Choosing N-representability conditions beyond P, Q and G: 8 electrons in 6 orbitals of the molecule C₂H₆FN (SMILES CCNF) with its C2–N bond stretched to 1.70 Å

The molecule C₂H₆FN (SMILES CCNF, with its heavy atoms numbered from the left), with its C2–N bond stretched from 1.44 to 1.70 Å. Bond lengths in Å: N–F 1.42; N–H10 1.02. We keep 8 electrons in 6 localized RHF/6-31G orbitals, and freeze the other 26. Filled in the mean field: 1 = σ(N–F), 2 = σ(N–H10), 3 = p(F), 4 = sp(N). Empty: 5 = σ*(N–F), 6 = σ*(N–H10).

H = Σ h_pq E_pq + ½ Σ (pq|rs)(E_pq E_rs − δ_qr E_ps), where E_pq = a_p†a_q + b_p†b_q, and a and b annihilate up and down electrons. Our bounds are for this finite model, defined by these rounded integrals, with h_pq = h_qp, (pq|rs) = (qp|rs) = (rs|pq) and all others zero. Repulsion integrals under 10 were replaced by their mean field. All energies are in millihartree.
h11 = −4801, h22 = −4130, h33 = −4120, h44 = −3890, h55 = −4002, h66 = −2961, h12 = −208, h13 = −27, h14 = −147, h15 = 57, h16 = 44, h23 = 9, h24 = −201, h25 = −116, h26 = −578, h34 = −66, h45 = −129, h46 = −16, h56 = −63
(11|11) = 794, (11|22) = 432, (11|33) = 695, (11|44) = 458, (11|55) = 689, (11|66) = 400, (22|22) = 776, (22|33) = 305, (22|44) = 525, (22|55) = 516, (22|66) = 681, (33|33) = 910, (33|44) = 318, (33|55) = 570, (33|66) = 288, (44|44) = 785, (44|55) = 565, (44|66) = 495, (55|55) = 704, (55|66) = 476, (66|66) = 659
(12|12) = 18, (13|13) = 47, (14|14) = 20, (15|15) = 210, (16|16) = 13, (24|24) = 32, (25|25) = 36, (26|26) = 172, (35|35) = 23, (45|45) = 50, (46|46) = 32, (56|56) = 25
(11|12) = 33, (11|14) = 18, (11|15) = −110, (11|16) = −13, (11|25) = 42, (11|26) = 90, (11|45) = 51, (11|46) = −14, (11|56) = 26, (22|15) = 119, (22|16) = 26, (22|24) = 15, (22|26) = 58, (22|45) = −22, (22|46) = 36, (33|12) = 16, (33|15) = −220, (33|16) = −23, (33|25) = 32, (33|26) = 39, (33|45) = 42, (33|56) = 27, (44|13) = 12, (44|14) = 18, (44|15) = 140, (44|16) = −11, (44|24) = 37, (44|25) = −16, (44|26) = 142, (44|46) = −10, (44|56) = −28, (55|12) = 24, (55|14) = 15, (55|24) = 10, (55|25) = 24, (55|26) = 134, (55|45) = 30, (55|46) = −10, (66|15) = 105, (66|16) = 23, (66|26) = 10, (66|45) = −12, (66|46) = 29
(12|25) = 23, (12|26) = 15, (12|56) = 16, (13|35) = −29, (14|15) = 13, (14|45) = 29, (15|16) = 15, (15|26) = 53, (15|56) = −15, (16|25) = 13, (16|56) = 13, (24|26) = 17, (24|46) = 23, (25|45) = 18, (25|56) = 26, (26|46) = −12, (45|46) = −12

How cheaply can we bound the energy E of the lowest singlet to within 0.07? The variational 2-RDM (two-electron reduced density matrix) lower bound, or bootstrap, is a semidefinite program. Its unknowns are the one- and two-body moments (expectation values), and it minimizes ⟨H⟩ under conditions that the true state meets. The moments that it finds, the minimizer, need not be those of any state. They can be taken real, and averaged over spin rotations. We start with the sum rules ⟨N⟩ = 8, ⟨E_pq N⟩ = 8⟨E_pq⟩ and ⟨S²⟩ = 0, and with ⟨O†O⟩ ≥ 0 for every O that removes two electrons (the P condition), adds two (Q) or moves one (G). At each step we try further conditions, going on to larger ones, up to a limit, if none gains much. We shortlist them by their results, and from that list keep the cheapest that meets the target, or else the cheapest that gains at least two thirds as much as the best.

For orbital 1, say, α1 = a1†a1, β1 = b1†b1, α1′ = 1 − α1, n1 = E11, m1 = 2 − n1, S1 is its spin, and z1, s1 and d1 project on zero, single and double occupation. A configuration lists the number of electrons in each orbital. The upper bound comes from a trial state, here the lowest singlet eigenvector, at −19968.734. Its main configurations, with their weights rounded down, are 222200 97.1%, 022220 1.4%, 202202 0.80%, 112211 0.15%, 222020 0.15%, 212102 0.06%. Numbers are computed in floating point unless they are called proved. Proved bounds are rounded outwards. Unproved energies and gains can be off by 1 in their last digit, as we round them so that they add up. Working uses the printed numbers, an expectation value given without working uses the unrounded moments, and a 0 may be a small number rounded.

Step 1. P, Q and G give −19970.969, which leaves a gap of 2.235. We show a few of the moments, rounded, in units of 10⁻⁵. We mostly pick ones that differ a lot from the trial state's, or that a test below depends on.
moment | meaning | trial state | minimizer
z2 | σ(N–H10) empty | 843 | 954
m2n5 | holes in σ(N–H10) times electrons in σ*(N–F) | 382 | 1080
m2n6 | holes in σ(N–H10) times electrons in σ*(N–H10) | 3590 | 4011
n5n6 | electrons in σ*(N–F) times electrons in σ*(N–H10) | 280 | 1164
S2·S5 | spin correlation of σ(N–H10) and σ*(N–F) | 38 | 75
E62² | a pair from σ(N–H10) to σ*(N–H10) | −18003 | −18821
E12E65 | electrons from σ(N–H10) to σ(N–F) and from σ*(N–F) to σ*(N–H10) | −1377 | −2039
Against the trial state, the minimizer changes the terms of H that move no electrons by +3.01. Among the others, it saves most on moving a pair from σ(N–H10) to σ*(N–H10) (−1.41), then two electrons from σ(N–F) and σ(N–H10) to σ*(N–F) and σ*(N–H10) (−1.16), then a pair from σ(N–F) to σ*(N–F) (−0.89).
With K = n5 + n6 electrons excited, ⟨K(K − 1)⟩/⟨K⟩ would be 1 for double excitations alone. It is 1.02 in the trial state and 1.30 in the minimizer, whose excitations come in larger bunches.

Erdahl's T1 condition is ⟨O†O + OO†⟩ ≥ 0 for any sum O of products of three annihilators. The three-body terms cancel. T2 is like T1, but for products of a creator followed by two annihilators. The negative eigenvalues of the whole T1 matrix, over spin orbitals, add up to −1650 in those units, with most weight on products of the orbitals 256 (17%), 126 (14%), 266 (10%) and 155 (8%). Those of T2 add up to −13754, led by 1†26 (6%), 5†26 (5%), 2†26 (5%) and 2†12 (4%).

To find the numbered tests, we scan thousands of simple inequalities at the minimizer, and pick a few that it breaks, favouring short ones with a large estimated gain. For contrast, we sometimes add one that it meets.

(1) The spin of σ*(N–F) can couple to σ(N–H10) only while that holds one electron, and S2·S5 is −¾ in a singlet and ¼ in a triplet. So S2·S5 ≤ ¼ s2.
⟨¼ s2 − S2·S5⟩ = ¼(169) − 75 ≈ −33, which is impossible. The trial state gives 28.1. Mixing in 33/61.1 ≈ 54% of the trial state would repair it, so alone it can close at most that much of the gap.

(2) X = m3 + n6 − m2 takes integer values, so X² ≥ X.
⟨X⟩ = ⟨m3 + n6 − m2⟩ = 50 + 2251 − 2077 = 224
⟨X²⟩ = ⟨m2 + m3 + n6 + 2 z2 + 2 z3 + 2 d6 − 2 m2m3 − 2 m2n6 + 2 m3n6⟩ = 2077 + 50 + 2251 + 2(954) + 2(21) + 2(1036) − 2(53) − 2(4011) + 2(61) = 394
⟨½X(X − 1)⟩ = ½(394) − ½(224) = 85, so it holds. The trial state gives 157.

(3) This tests the amplitude for moving a pair from σ(N–H10) to sp(N) with the T1 operators u = a2b2a6, v = a2a6b6 and w = a4b4a6, writing (u,v) for ⟨u†v + vu†⟩.
(u,u) = ⟨α2β2α6 + α2′β2′α6′⟩ = ⟨α6 + α2′β2′ − α2′α6 − β2′α6⟩ = 1126 + 954 − 1029 − 977 = 74
(v,v) = ⟨α2α6β6 + α2′α6′β6′⟩ = ⟨α2′ − α2′α6 − α2′β6 + α6β6⟩ = 1038 − 1029 − 977 + 1036 = 68
(w,w) = ⟨α4β4α6 + α4′β4′α6′⟩ = ⟨α6 + α4′β4′ − α4′α6 − β4′α6⟩ = 1126 + 278 − 179 − 189 = 1036
(u,v) = ⟨b6†b2α2′ − b6†b2α6⟩ = 61 − 85 = −24
(u,w) = ⟨a4†b4†b2a2⟩ = 352
(v,w) = ⟨−a2†b6†b4a4⟩ = 19
For O = 3u + v − w, (O,O) = 9(74) + 68 + 1036 + 6(−24) − 6(352) − 2(19) = −524, which is impossible. The trial state gives 411.

(4) This tests the amplitude for moving two electrons from σ(N–H10) and σ*(N–F) to σ(N–F) and σ*(N–H10) with the T2 operators u = b1†a1a5, v = b1†a2a6 and w = b2†a1a6.
(u,u) = ⟨α1β1′α5 + α1′β1α5′⟩ = ⟨α1′ − α1′β1′ − α1′α5 + β1′α5⟩ = 1675 − 1551 − 1665 + 1604 = 63
(v,v) = ⟨β1′α2α6 + β1α2′α6′⟩ = ⟨α2′ − β1′α2′ + β1′α6 − α2′α6⟩ = 1038 − 195 + 192 − 1029 = 6
(w,w) = ⟨α1β2′α6 + α1′β2α6′⟩ = ⟨α1′ − α1′β2′ − α1′α6 + β2′α6⟩ = 1675 − 195 − 147 + 977 = 2310
(u,v) = ⟨a2†a6†a5a1⟩ = 5
(u,w) = ⟨−a6†b1†b2a5⟩ = 410
(v,w) = ⟨−a2†b2†b1a1⟩ = −262
For O = 4u − 4v − w, (O,O) = 16(63) + 16(6) + 2310 − 32(5) − 8(410) + 8(−262) = −2122, which is impossible. The trial state gives 738. So alone it can close at most 2122/2860 ≈ 74% of the gap.

T2′ extends T2 by letting each of its two squares add its own single annihilators, on any of the same orbitals, to O. Braces limit O to some orbitals. Three sets in braces give the orbitals for each of O's three factors. Doublet or quartet limits O to that spin.
A condition's cost is its number of Lagrange multipliers: one for an equation or inequality, and r(r + 1)/2 for each spin block with r rows, which makes 2034 for P, Q and G. Its least eigenvalue is that of its matrix at the current minimizer, in the moments' units, with a row for each distinct product of operators. Its gain is the rise in the bound when we add it and solve again.
To search for good orbitals for a type of condition, we estimate the gains of many choices, solve with up to three of the most promising, and list the best. Other candidates may just take the orbitals of a numbered test. In all we solve with 18 conditions, and list 10.
condition | cost | least eigenvalue | gain
(4) alone | 1 | – | 0.283
(1) alone | 1 | – | 0.023
(4) with any coefficients | 6 | −65 | 0.296
T1 on {6}{2,4}{2,4,6} | 22 | −51 | 0.125
T1 on {2,4,6} | 37 | −58 | 0.188
quartet T2 on {1,2,6}†{2,6}{5,6} | 45 | −58 | 0.204
T2 on {1,2}†{2}{5,6} | 46 | −75 | 0.146
quartet T1 on {1,2,3,4,5} | 55 | 21 | 0.000
T2′ on {2,5} | 81 | −64 | 0.022
doublet T2 on {1,2,5}†{6}{1,2,6} | 120 | −109 | 0.300
We keep (4) alone, and the gap falls to 1.952.

Step 2.
moment | meaning | trial state | minimizer
d6 | σ*(N–H10) doubly occupied | 935 | 1032
m2n5 | holes in σ(N–H10) times electrons in σ*(N–F) | 382 | 1268
n5n6 | electrons in σ*(N–F) times electrons in σ*(N–H10) | 280 | 1555
S1·S6 | spin correlation of σ(N–F) and σ*(N–H10) | 38 | 83
E62² | a pair from σ(N–H10) to σ*(N–H10) | −18003 | −18707
⟨K(K − 1)⟩/⟨K⟩ is 1.42, against 1.02 in the trial state.

The negative eigenvalues of T1 add up to −1693, led by 126 (17%), 455 (12%), 246 (9%) and 155 (9%). Those of T2 add up to −14374, led by 5†26 (6%), 2†26 (4%), 6†26 (4%) and 1†26 (4%).

(5) Let T = S3 + S5 + S6, the spin of p(F), σ*(N–F) and σ*(N–H10), and X = s5 − s3 − s6. If just 5 is singly occupied, X = 1 and a spin is left over, so T² ≥ ¾. Otherwise X ≤ 0. So T² ≥ ¾X.
⟨T² − ¾X⟩ = ⟨(3/2) s3 + (3/2) s6 + 2 S3·S5 + 2 S3·S6 + 2 S5·S6⟩ = (3/2)(7) + (3/2)(197) + 2(−1) + 2(0) + 2(−143) = 18, so it holds. The trial state gives 113.

(6) W = 3 S5·S6 − 5 S1·S6 vanishes unless σ*(N–H10) has an unpaired electron. If only orbital 5 has one too, W ≥ −9/4, and if only 1 has, W ≥ −5/4. If both have, W is −½ in the quartet and −3 or 4 in the doublets. So W ≥ −3 s6.
⟨3 s6 + 3 S5·S6 − 5 S1·S6⟩ = 3(197) + 3(−143) − 5(83) = −253, which is impossible. The trial state gives 120. So alone it can close at most 253/373 ≈ 68% of the gap.

(7) The spin of σ*(N–H10) can't pair fully with σ(N–H10) and σ*(N–F) at once. They have spin j ≤ 1, and its product with a spin ½ is at least −(j + 1)/2. So S6·(S2 + S5) ≥ −s6.
⟨s6 + S2·S6 + S5·S6⟩ = 197 + (−88) + (−143) = −34, which is impossible. The trial state gives 14.4.

We can ask that a few orbitals have a positive reduced density matrix, with only the electron numbers and spins that the other orbitals can complete. Its higher moments are new unknowns, shared with any other condition on those orbitals. A density matrix has a row for each allowed state. Higher moments are chosen to make the least eigenvalue as large as possible, even where kept conditions share them.
We solve with 20 conditions, and list 10.
condition | cost | least eigenvalue | gain
(6) alone | 1 | – | 0.018
quartet T1 on {1,2,3,4} | 10 | 97223 | 0.000
T1 on {2,4,6} | 37 | −51 | 0.127
(7) for every choice of orbitals | 60 | – | 0.018
T2′ on {1,6} | 81 | −63 | 0.013
density matrix of {2,5,6} | 91 | −19 | 0.478
doublet T2 on {1,2,5}†{6}{1,2,6} | 120 | −50 | 0.072
(6) for every choice of orbitals | 120 | – | 0.018
T2 on {5,6}†{1,6}{2,6} | 126 | −66 | 0.106
doublet T2 on {5,6}†{1,2}{5,6} | 136 | −101 | 0.131
We keep the density matrix of {2,5,6}, and the gap falls to 1.474.

Step 3. The unit is now 10⁻⁴.
moment | meaning | trial state | minimizer
z2 | σ(N–H10) empty | 84 | 89
m1n6 | holes in σ(N–F) times electrons in σ*(N–H10) | 28 | 72
n5n6 | electrons in σ*(N–F) times electrons in σ*(N–H10) | 28 | 97
E12E65 | electrons from σ(N–H10) to σ(N–F) and from σ*(N–F) to σ*(N–H10) | −138 | −194
E61E52 | electrons from σ(N–F) to σ*(N–H10) and from σ(N–H10) to σ*(N–F) | 33 | −166
⟨K(K − 1)⟩/⟨K⟩ is 1.23, against 1.02 in the trial state.

The negative eigenvalues of T1 add up to −122, led by 126 (14%), 455 (12%), 156 (11%) and 155 (10%). Those of T2 add up to −945, led by 5†26 (5%), 2†15 (4%), 1†45 (4%) and 1†15 (4%).

(8) This tests the amplitude for moving two electrons from σ(N–H10) and σ*(N–F) to σ(N–F) and σ*(N–H10) with the T2 operators u = b2†a2a5, v = b2†a1a6, w = b6†a1a6 and x = b4†a2a5.
(u,u) = ⟨α2β2′α5 + α2′β2α5′⟩ = ⟨α2′ − α2′β2′ − α2′α5 + β2′α5⟩ = 103 − 89 − 18 + 18 = 14
(v,v) = ⟨α1β2′α6 + α1′β2α6′⟩ = ⟨α1′ − α1′β2′ − α1′α6 + β2′α6⟩ = 166 − 16 − 17 + 95 = 228
(w,w) = ⟨α1α6β6′ + α1′α6′β6⟩ = ⟨α6 − α1′α6 + α1′β6 − α6β6⟩ = 114 − 17 + 19 − 104 = 12
(x,x) = ⟨α2β4′α5 + α2′β4α5′⟩ = ⟨α2′ − α2′β4′ − α2′α5 + β4′α5⟩ = 103 − 7 − 18 + 28 = 106
(u,v) = ⟨a1†a6†a5a2⟩ = −59
(u,w) = 0
(u,x) = ⟨b4†b2α2′ − b4†b2α5⟩ = 15 − (−4) = 19
(v,w) = ⟨b6†b2α1′ − b6†b2α6⟩ = −9 − 9 = −18
(v,x) = 0
(w,x) = 0
For O = 11u + 3v + 3w − 2x, (O,O) = 121(14) + 9(228) + 9(12) + 4(106) + 66(−59) + 66(0) − 44(19) + 18(−18) − 12(0) − 12(0) = −776, which is impossible. The trial state gives 316. So alone it can close at most 776/1092 ≈ 71% of the gap.

We solve with 29 conditions, and list 12. From a long list like this one we also drop some at random, but never the best of all.
condition | cost | least eigenvalue | gain
(8) alone | 1 | – | 0.134
doublet T2 on {2,6}†{6}{1,5} | 36 | −8.5 | 0.030
T1 on {2,4,6} | 37 | −4.0 | 0.069
quartet T2 on {2,4}†{1,5,6}{2,5,6} | 78 | −5.0 | 0.143
doublet T2 on {5,6}†{1,2}{5,6} | 136 | −5.0 | 0.049
T2 on {2,5,6}†{6}{1,2,6} | 141 | −4.8 | 0.082
T1 on {2,4,5,6} | 220 | −4.5 | 0.101
density matrices of {1,2,4}, {2,3,4} and {2,4,6} | 273 | −0.60 | 0.277
T2 on {2,4,6}†{1,2}{5,6} | 378 | −5.6 | 0.182
T2′ on {2,4,6} | 606 | −3.6 | 0.070
T1 on {1,2,4,5,6} | 875 | −12 | 0.562
T2 on {1,2,4,5,6}†{1,2}{5,6} | 1030 | −9.5 | 0.449
We keep T1 on {1,2,4,5,6}, and the gap falls to 0.912.

Step 4.
moment | meaning | trial state | minimizer
m3n6 | holes in p(F) times electrons in σ*(N–H10) | 0 | 17
m4n6 | holes in sp(N) times electrons in σ*(N–H10) | 35 | 57
n5n6 | electrons in σ*(N–F) times electrons in σ*(N–H10) | 28 | 72
E62² | a pair from σ(N–H10) to σ*(N–H10) | −1800 | −1820
E61E52 | electrons from σ(N–F) to σ*(N–H10) and from σ(N–H10) to σ*(N–F) | 33 | −100
Against the trial state, the minimizer changes the terms of H that move no electrons by +1.84. Among the others, it saves most on moving two electrons from σ(N–F) and σ(N–H10) to σ*(N–F) and σ*(N–H10) (−0.68), then a pair from σ(N–H10) to σ*(N–H10) (−0.35), then a pair from p(F) to σ*(N–F) (−0.31).

The negative eigenvalues of T1 add up to −27, led by 155 (29%), 455 (18%), 366 (13%) and 355 (9%). Those of T2 add up to −616, led by 1†15 (4%), 1†26 (4%), 5†26 (3%) and 2†36 (3%).

We solve with 12 conditions, and list 5.
condition | cost | least eigenvalue | gain
quartet T1 | 210 | 0.12 | 0.000
quartet T2 on {1,2,4,5}†{1,5,6}{2,5,6} | 300 | −4.4 | 0.308
T2′ on {1,2,6} | 606 | −2.9 | 0.015
T1 on {1,2,3,4,5} | 875 | −4.0 | 0.068
doublet T2 on {1,2,4,6}†{1,2}{1,5,6} | 990 | −3.9 | 0.152
We keep quartet T2 on {1,2,4,5}†{1,5,6}{2,5,6}, and the gap falls to 0.604.

Step 5.
moment | meaning | trial state | minimizer
m3 | holes in p(F) | 4 | 11
m4n6 | holes in sp(N) times electrons in σ*(N–H10) | 35 | 55
n5n6 | electrons in σ*(N–F) times electrons in σ*(N–H10) | 28 | 62
E62² | a pair from σ(N–H10) to σ*(N–H10) | −1800 | −1819
E61E52 | electrons from σ(N–F) to σ*(N–H10) and from σ(N–H10) to σ*(N–F) | 33 | −24

The negative eigenvalues of T1 add up to −21, led by 155 (29%), 455 (22%), 355 (8%) and 366 (8%). Those of T2 add up to −414, led by 4†15 (4%), 5†26 (3%), 1†15 (3%) and 1†45 (3%).

We solve with 20 conditions, and list 9.
condition | cost | least eigenvalue | gain
quartet T1 | 210 | 0.32 | 0.000
T2 on {2,4,6}†{5}{1,2,4} | 216 | −0.62 | 0.009
T1 on {1,2,3,4} | 220 | 9713 | 0.000
density matrix of {1,2,4,5} | 507 | −0.23 | 0.247
T2′ on {2,3,4} | 606 | −0.55 | 0.001
T1 on {1,2,3,4,5} | 875 | −3.0 | 0.041
doublet T2 on {1,2,4}†{5,6}{1,2,4,5} | 1035 | −2.9 | 0.043
quartet T2 on {1,2,3,4,5,6}†{1,4,5,6}{2,4,5,6} | 1830 | −4.7 | 0.419
doublet T2 on {1,2,4,5}†{1,5}{1,2,4,5,6} | 2080 | −3.6 | 0.138
We keep quartet T2 on {1,2,3,4,5,6}†{1,4,5,6}{2,4,5,6}, and the gap falls to 0.185.

Step 6. The unit is now 10⁻⁵.
moment | meaning | trial state | minimizer
m2m3 | holes in σ(N–H10) times holes in p(F) | 2 | 43
m3m4 | holes in p(F) times holes in sp(N) | 4 | 37
m3n6 | holes in p(F) times electrons in σ*(N–H10) | 3 | 72
n5n6 | electrons in σ*(N–F) times electrons in σ*(N–H10) | 280 | 382
E62² | a pair from σ(N–H10) to σ*(N–H10) | −18003 | −18076

The negative eigenvalues of T1 add up to −55, led by 155 (33%), 366 (28%), 455 (16%) and 266 (8%). Those of T2 add up to −976, led by 2†36 (9%), 4†36 (7%), 3†24 (5%) and 1†15 (4%).

(9) This tests the amplitude for moving a pair from p(F) to sp(N) with the T2 operators u = b3†a2a4, v = b3†a1a4, w = b4†a3a4 and x = b4†a2a3.
(u,u) = ⟨α2β3′α4 + α2′β3α4′⟩ = ⟨β3′ − α2′β3′ + α2′α4′ − β3′α4′⟩ = 15
(v,v) = ⟨α1β3′α4 + α1′β3α4′⟩ = ⟨β3′ − α1′β3′ + α1′α4′ − β3′α4′⟩ = 25
(w,w) = ⟨α3α4β4′ + α3′α4′β4⟩ = ⟨β4′ + α3′α4′ − α3′β4′ − α4′β4′⟩ = 65
(x,x) = ⟨α2α3β4′ + α2′α3′β4⟩ = ⟨β4′ + α2′α3′ − α2′β4′ − α3′β4′⟩ = 249
(u,v) = ⟨a2†a1β3′ − a2†a1α4′⟩ = 2
(u,w) = ⟨−a2†b4†b3a3⟩ = −15
(u,x) = ⟨−a4†b4†b3a3⟩ = −56
(v,w) = ⟨−a1†b4†b3a3⟩ = 21
(v,x) = 0
(w,x) = ⟨a4†a2α3′ − a4†a2β4′⟩ = −10
For O = 8u − 3v + 3w + 2x, (O,O) = 64(15) + 9(25) + 9(65) + 4(249) − 48(2) + 48(−15) + 32(−56) − 18(21) − 12(0) + 12(−10) = −340, which is impossible. The trial state gives 398. So alone it can close at most 340/738 ≈ 46% of the gap.

We solve with 13 conditions, and list 10.
condition | cost | least eigenvalue | gain
(9) alone | 1 | – | 0.002
(9) with any coefficients | 10 | −4.2 | 0.002
quartet T1 | 210 | 3.1 | 0.000
density matrix of {1,2,4,5} | 507 | −0.28 | 0.038
T2′ on {2,3,4} | 606 | −3.4 | 0.002
quartet T2 on {1,3,4,6}†{1,3,4,5,6}{2,3,4,5,6} | 1830 | −10 | 0.022
all of T1 | 2695 | −12 | 0.031
quartet T2 | 4095 | −16 | 0.057
T2′ on {1,3,4}†{2,3,4,5}{1,2,4,5,6} | 6468 | −8.6 | 0.015
T2′ on {1,2,4,5,6} | 10455 | −31 | 0.147
We keep T2′ on {1,2,4,5,6}, and the gap falls to 0.038.

These six additions cost 13552, and meet the target. Leaving out each addition in turn would lose 0.000, 0.000, 0.000, 0.000, 0.004 and 0.147. So quartet T2 on {1,2,3,4,5,6}†{1,4,5,6}{2,4,5,6}, the costliest that the target can spare, could now be dropped, which would save 1830 and leave a gap of 0.042. For comparison, P, Q and G would leave 0.966 with all of T1 at a cost of 2695, or 0.011 with all of T2′ at a cost of 30201.

For the conditions that we kept, the Lagrange multipliers write H as a constant plus terms with nonnegative expectation values (a sum-of-squares certificate, too long to print). Rounding them and the trial state, checking in exact arithmetic and rounding the result outwards proves −19968.773 ≤ E ≤ −19968.734.
Evaluating the certificate in the trial state shows where the remaining gap is, rounded so as to add up: 0.003 in P, 0.005 in Q, 0.009 in G, 0.003 in quartet T2 on {1,2,3,4,5,6}†{1,4,5,6}{2,4,5,6} and 0.018 in T2′ on {1,2,4,5,6}. The other conditions have under 0.001 each.